A particle in a floor plan of ten rectangles

· · A · ·
· B C D ·
E F G H I
J · · · ·

The columns are 1, 2, 1, 4 and 2 wide, and the rows, from the top, 2, 2, 1 and 1 high. Bound the lowest eigenvalue λ of the continuum −∇² in the lettered region, with ψ = 0 on its walls. Is the five-point finite-difference eigenvalue a bound here?

Bounds are rounded outwards (lower ones down, upper ones up). Gaps and percentages come from the printed bounds.

Enlarging the region lowers λ, so the enclosing 10×6 box gives λ ≥ π²(1/100 + 1/36) ≥ 0.3728. Rounding it into a disc of the same area 27 also lowers it (Faber–Krahn), so λ ≥ 2.4048²π/27 ≥ 0.6728. Along a wall-to-wall chord of length ℓ, the kinetic energy is at least π²/ℓ² per unit probability. Summed over the axis-parallel chords through a point, 1/ℓ² is 1/100 + 1/25 = 1/20 in G; 1/49 + 1/25 = 74/1225 in C; 1/100 + 1/9 = 109/900 in F and H; 1/49 + 1/9 = 58/441 in B and D; 1/100 + 1/4 = 13/50 in E; 1/100 + 1 = 101/100 in I; and no less in A and J. So λ ≥ π²/20 ≥ 0.4934.

The inscribed 7×3 rectangle BCDFGH gives λ ≤ 58π²/441 ≤ 1.299. A better trial state mixes the normalized ground states of two rectangles, each extended by zero: u₁ on BCDFGH (7×3, level 1.299) and u₂ on ACG (1×5, level 10.27). Where they overlap, (∫uᵢuⱼ, ∫∇uᵢ·∇uⱼ) is (0.316, 0.189) for u₁u₂. These are rounded to the safe side, and ψ = 50u₁ + u₂ has ∫ψ² ≥ 2532.6 and ∫|∇ψ|² ≤ 3276.67, so λ ≤ 1.294.

Hersch's method gives each shared edge its own number p, and adds p∫ψ² over that edge to the energy on one side and −p∫ψ² on the other, which changes nothing in total. Each rectangle then separates into intervals with these Robin coefficients at their ends (∞ at walls), and λ is at least the lowest rectangle's level. The table gives each interval's two coefficients and its ground state, with rounded constants and coordinates measured within the rectangle, and adds up the exact levels, each rounded down.

rectangle | x ends: ground state | y ends: ground state | level ≥
A | (∞, ∞): sin(πx) | (−2.93, ∞): sinh(2.93(2−y)) | 9.869 − 8.585 = 1.284
B | (∞, −0.4): sin(0.380x) | (0.6, ∞): sin(1.05(2−y)) | 0.144 + 1.093 = 1.237
C | (0.4, 0.03): cos(0.621x − 0.57) | (0.62, 2.93): sin(0.927(2−y) + 0.31) | 0.385 + 0.859 = 1.244
D | (−0.03, ∞): sin(0.373(4−x)) | (0.61, ∞): sin(1.05(2−y)) | 0.138 + 1.099 = 1.237
E | (∞, −2.23): sinh(2.17x) | (2.95, ∞): sin(2.45(1−y)) | −4.722 + 5.996 = 1.274
F | (2.23, −0.29): sin(0.371x + 0.17) | (∞, −0.6): sin(1.05y) | 0.137 + 1.108 = 1.245
G | (0.29, −0.06): cos(0.444x − 0.58) | (∞, −0.62): sin(1.03y) | 0.197 + 1.057 = 1.254
H | (0.06, 2.93): sin(0.397(4−x) + 0.13) | (∞, −0.61): sin(1.04y) | 0.157 + 1.082 = 1.239
I | (−2.93, ∞): sinh(2.93(2−x)) | (∞, ∞): sin(πy) | −8.585 + 9.869 = 1.284
J | (∞, ∞): sin(πx) | (∞, −2.95): sinh(2.93y) | 9.869 − 8.605 = 1.264

Hence λ ≥ 1.237, set by B and D. Subdividing tightens this. Each row below uses the optimal p on its grid for the lower bound, and Rayleigh–Ritz with piecewise biquadratic functions for the upper one. Graded parts grow as 1:3:5:… from both ends.

parts per side | numbers p | functions | lower | upper | gap/upper | time
1 | 11 | 23 | 1.241 | 1.284 | 3.3% | 5 ms
2 equal | 62 | 125 | 1.247 | 1.271 | 1.9% | 10 ms
4 equal | 284 | 569 | 1.255 | 1.268 | 1.0% | 30 ms
8 equal | 1208 | 2417 | 1.2606 | 1.2661 | 0.43% | 90 ms
8 graded | 1208 | 2417 | 1.2633 | 1.2656 | 0.18% | 90 ms
16 graded | 4976 | 9953 | 1.26475 | 1.26540 | 0.051% | 0.5 s

The certificate's 1.237 closes 95% of the gap between Faber–Krahn's 0.6728 and the upper bound 1.26540.

On a box, the five-point Laplacian always underestimates λ. On this region it gives, in floating point:

spacing | inner points | eigenvalue | verdict
1/2 | 77 | 1.25789 | too low
1/3 | 196 | 1.26554 | too high
1/4 | 369 | 1.26714 | too high
1/6 | 877 | 1.26744 | too high
1/8 | 1601 | 1.26716 | too high
1/12 | 3697 | 1.26666 | too high
1/16 | 6657 | 1.26634 | too high

It errs on both sides, so it is no bound of either kind.